Stark shift of singlet FSnBr at 40 kV/cm

Treat singlet FSnBr as a rigid rotor with principal axes a, b and c, ignoring nuclear spin. Its calculated dipole (B3LYP/def2-TZVPPD) is 1.84 D along the a axis and 3.06 D along the b axis. With no angular momentum about the field, a state is a function of the field's direction n = (x, y, z) in the frame (a, b, c). In GHz, with its rounded rotational constants, a coupling of 0.5034 per D·kV/cm and L = −i n×∇ on the unit sphere,

H = 8.69 L_x² + 1.47 L_y² + 1.26 L_z² − 37.1x − 61.6y.

Bound its lowest eigenvalue E, and how well 40 kV/cm orients the dipole. All claims are about this model, not about experiment.

Bounds, including derived ones and any figure marked "at least", are rounded outwards (lower ones down, upper ones up), and the field term's minimum is rounded down. Gaps and percentages come from the printed bounds.

The field term alone gives E ≥ −71.9095. To use the kinetic energy, take Barta's bound E ≥ min Hψ/ψ with ψ = exp(k·n). The linear part of this local energy is (2.73k_x − 37.1)x + (9.95k_y − 61.6)y, when k_z = 0, and the rest is −8.69(n×k)_x² − 1.47(n×k)_y² − 1.26(n×k)_z². Cancelling the linear part, with k ≈ (13.6, 6.19, 0), proves E ≥ −605, worse than before. The better choice k = (1.5, 1.8, 0) has

Hψ/ψ ≈ −33.005x − 43.69y − 4.082x² + 6.804xy − 2.835y² − 31.463z².

Add 31.47(x² + y² + z² − 1), which is zero, and complete the squares:

27.39(x + 0.1242y − 0.6026)² + 28.21(y − 0.7016)² + 0.0069z² − 55.303.

Done in exact fractions, this gives E ≥ −55.31.

From above, k = (2, 2.4, 0) has |⟨n⟩| = coth 2|k| − 1/(2|k|) = 0.839961, with |k| = 3.12410, and energy (0.839961/3.12410)(1.365·2² + 4.975·2.4² − 37.1·2 − 61.6·2.4). Hence E ≤ −50.52.

For a convergent ladder, keep the spherical harmonics up to J, and within the rest replace the field term by its minimum, about −71.9095. That lowers H and leaves only shell J + 1 coupled; higher shells lie above 1.26(J + 2)(J + 3) − 71.9095. At J = 0 the coupled levels solve E = −37.1²/[3(−69.18 − E)] − 61.6²/[3(−61.96 − E)], the rest of shell 1 lies at −61.75, and the bound is the least of all these.

J | lower | Ritz (upper) | gap/|E| | time
0 | −85 | 0 | 166% | 5 ms
1 | −77 | −37 | 78% | 5 ms
2 | −69 | −47 | 43% | 5 ms
3 | −59.3 | −50.6 | 17% | 6 ms
4 | −51.87 | −51.17 | 1.4% | 7 ms
5 | −51.314 | −51.271 | 0.084% | 8 ms
6 | −51.2870 | −51.2843 | 0.0053% | 10 ms
7 | −51.28559 | −51.28545 | 0.00027% | 10 ms
8 | −51.285530 | −51.285524 | 1.2×10⁻⁵% | 20 ms
9 | −51.285528 | −51.285527 | 1.9×10⁻⁶% | 20 ms

So the exponentials miss E by 7.8% from below and 1.5% from above, and the ladder passes them at J = 4 and J = 3. Second-order perturbation theory, −(37.1²/2.73 + 61.6²/9.95)/3 = −295, is too low by at least 240. Harmonic libration about the field, with quanta 13.46 and 31.20, gives half their sum less 71.9095, or −49.58, too high by at least 1.7. Taken alone, the dipole along a gives [−27.734, −27.733] and the dipole along b gives [−40.597, −40.596]; their sum is too low by at least 17.

E is concave in the field, and its slope against the relative field is −√(37.1² + 61.6²)⟨cos⟩, for the angle between dipole and field. At 39.6 and 40.4 kV/cm it is at least −50.6793 and −51.89234, against at most −51.28552 midway. So (−50.6793 + 51.28552)/0.01 ≤ √(37.1² + 61.6²)⟨cos⟩ ≤ (−51.28552 + 51.89234)/0.01, and for singlet FSnBr ⟨cos⟩ lies in [0.84303, 0.84387]. The last Ritz state has ⟨n⟩ = (0.527, 0.667, 0), uncertified, for a dipole along (0.516, 0.857, 0). The next eigenvalue of this H, 2.73 above E without a field, lies in [−38.22410, −38.22409] by the last row's matrices, which is 13.0614 to 13.0615 above it.

Gaps and ratios use the printed bounds unless stated. Intermediate decimals and uncertified values are each rounded from full precision. The comparisons with E use the table's best bounds, which are tighter than the worked exponentials'.